13 + 4 unequal charges on the sphere S² with the logarithmic repulsion −ln r

17 classical particles lie on the unit sphere in ℝ³: 13 of kind A with charge q = 1 and 4 of kind B with charge q = 3. A pair at chord distance r has the energy qq′ times −ln r. Enclose the lowest total energy E₀.

Bounds are rounded outwards (lower ones down, upper ones up). Unless stated otherwise, gaps come from the printed bounds.

With t = x·y = 1 − r²/2, two unit charges have f(t) = −½ ln(2 − 2t). The zonal polynomials of S² are P₁ = t, P₂ = (3t² − 1)/2, P₃ = (5t³ − 3t)/2, P₄ = (35t⁴ − 30t² + 3)/8, … By the addition theorem, Σ_ij z_i z_j P_k(t_ij) ≥ 0 for any weights z.

First take z = q. Then any h = Σ c_k P_k ≤ f with c₁, c₂, … ≥ 0 gives E₀ ≥ [625c₀ − 49h(1)]/2, as Σq = 25 and Σq² = 49. That is the Delsarte–Yudin problem for M = 625/49 ≈ 12.755 equal particles. If their low multipoles vanished, a particle's partners would have Σ t^j = M⟨t^j⟩ − 1, with the uniform average ⟨t^j⟩, that is −1, 3.2517, −1, 1.551, −1, 0.8222, … The best h of degree m touches f at the nodes t of their Gauss or Radau rule, with weights w, and proves 24.5 Σ w f. The table uses the unrounded t and w.
m | t (w) | f(t) | lower bound
1 | −0.085 (11.76) | −0.3874 | −111.6
2 | −1 (2.86), 0.209 (8.89) | −0.6931, −0.2291 | −98.53
3 | −0.634 (5.55), 0.406 (6.21) | −0.5921, −0.08645 | −93.63
4 | −1 (1.12), −0.425 (5.45), 0.470 (5.19) | −0.6931, −0.5238, −0.02901 | −92.64
5 | −0.915 (1.71), −0.364 (5.04), 0.480 (5) | −0.6713, −0.5018, −0.01983 | −92.55

A single h touches f at the same t for all pairs, whatever their charges. Instead give pairs of the kinds a and b their own h_ab = c_ab + Σ G_k[a, b] P_k ≤ f. If the matrices G_k are positive semidefinite, each multipole term T_k = ½ Σ_ij q_i q_j G_k[a_i, a_j] P_k(t_ij) is nonnegative, and E is a constant plus Σ_pairs qq′(f − h_ab) + Σ T_k. A certificate of degree 4, checked in interval arithmetic, is
h_AA = −0.23032 + 0.6621 P₁ + 0.2845 P₂ + 0.1344 P₃ + 0.0491 P₄
h_AB = −0.24069 + 0.6206 P₁ + 0.2315 P₂ + 0.0827 P₃ + 0.0193 P₄
h_BB = −0.25585 + 0.5818 P₁ + 0.1884 P₂ + 0.0515 P₃ + 0.0076 P₄
The G_k pass an exact positivity test, with determinants 6.5×10⁻⁵, 7.6×10⁻⁶, 8.2×10⁻⁵, 6.7×10⁻⁷. The constant is qq′c_ab for each pair, less ½q² Σ_k G_k[a, a] for each particle:
E₀ ≥ 78 × (−0.23032) + 156 × (−0.24069) + 54 × (−0.25585) − 6.5 × 1.1301 − 18 × 0.8293 = −91.60155.

Semidefinite programs give the best certificates. The middle columns are the dual optimum's nearest shell with at least 0.05 partners, as t (partners), and are uncertified.
degree | A around A | A around B | B around B | lower bound | seconds
1 | −2×10⁻⁵ (12) | −0.091 (13) | −0.19 (3) | −111.3 | 0.08
2 | 0.329 (9.72) | 0.196 (9.01) | 0.044 (2.67) | −98.08 | 0.07
4 | 0.657 (5.06) | 0.419 (5.84) | 0.174 (1.97) | −91.597 | 0.1
5 | 0.707 (4.04) | 0.437 (5.82) | 0.155 (1.95) | −91.150 | 0.2
7 | 0.722 (3.47) | 0.491 (4.92) | 0.215 (1.53) | −90.8547 | 0.2
12 | 0.724 (3.21) | 0.491 (5.49) | 0.216 (1.13) | −90.8518 | 0.7
20 | 0.724 (3.18) | 0.491 (5.55) | 0.215 (1.09) | −90.8516 | 1.0

The best of 800 numerical descents (point group C3v) has its nearest pairs in these ranges (up to four in a row).
pairs | t (partners) | energy of all such pairs
A around A | 0.75 to 0.7 (3.23), 0.24 (0.92), 0.18 to 0.13 (2.31), −0.01 (0.46) | −17.86387
A around B | 0.52 to 0.45 (5.25), −0.12 to −0.18 (3), −0.7 to −0.75 (3.75), −1 (1) | −51.75919
B around B | 0.17 (1.5), −0.45 (1.5) | −21.20853
So −90.8516 ≤ E₀ ≤ −90.8315. Relative to the correlation energy (the 35.21 saved over random positions), the gap is 4.9% with a single h of degree 5, and with matrices 58% at degree 1, 21% at 2, 2.2% at 4, 0.90% at 5, 0.066% at 7, 0.058% at 12 and 0.057% at 20.

From unrounded values, the last gap comes from T₅ (20%), f − h on AB pairs (19%), T₄ (18%), f − h on AA pairs (16%) and other terms, each no larger (27% in all). In the degree-20 certificate, the top eigenvectors of G₁, G₂, …, times the charges, weight a B 2.75, 2.27, 1.6, 0.8, −0.07, −0.95 times as much as an A, against the charge ratio 3.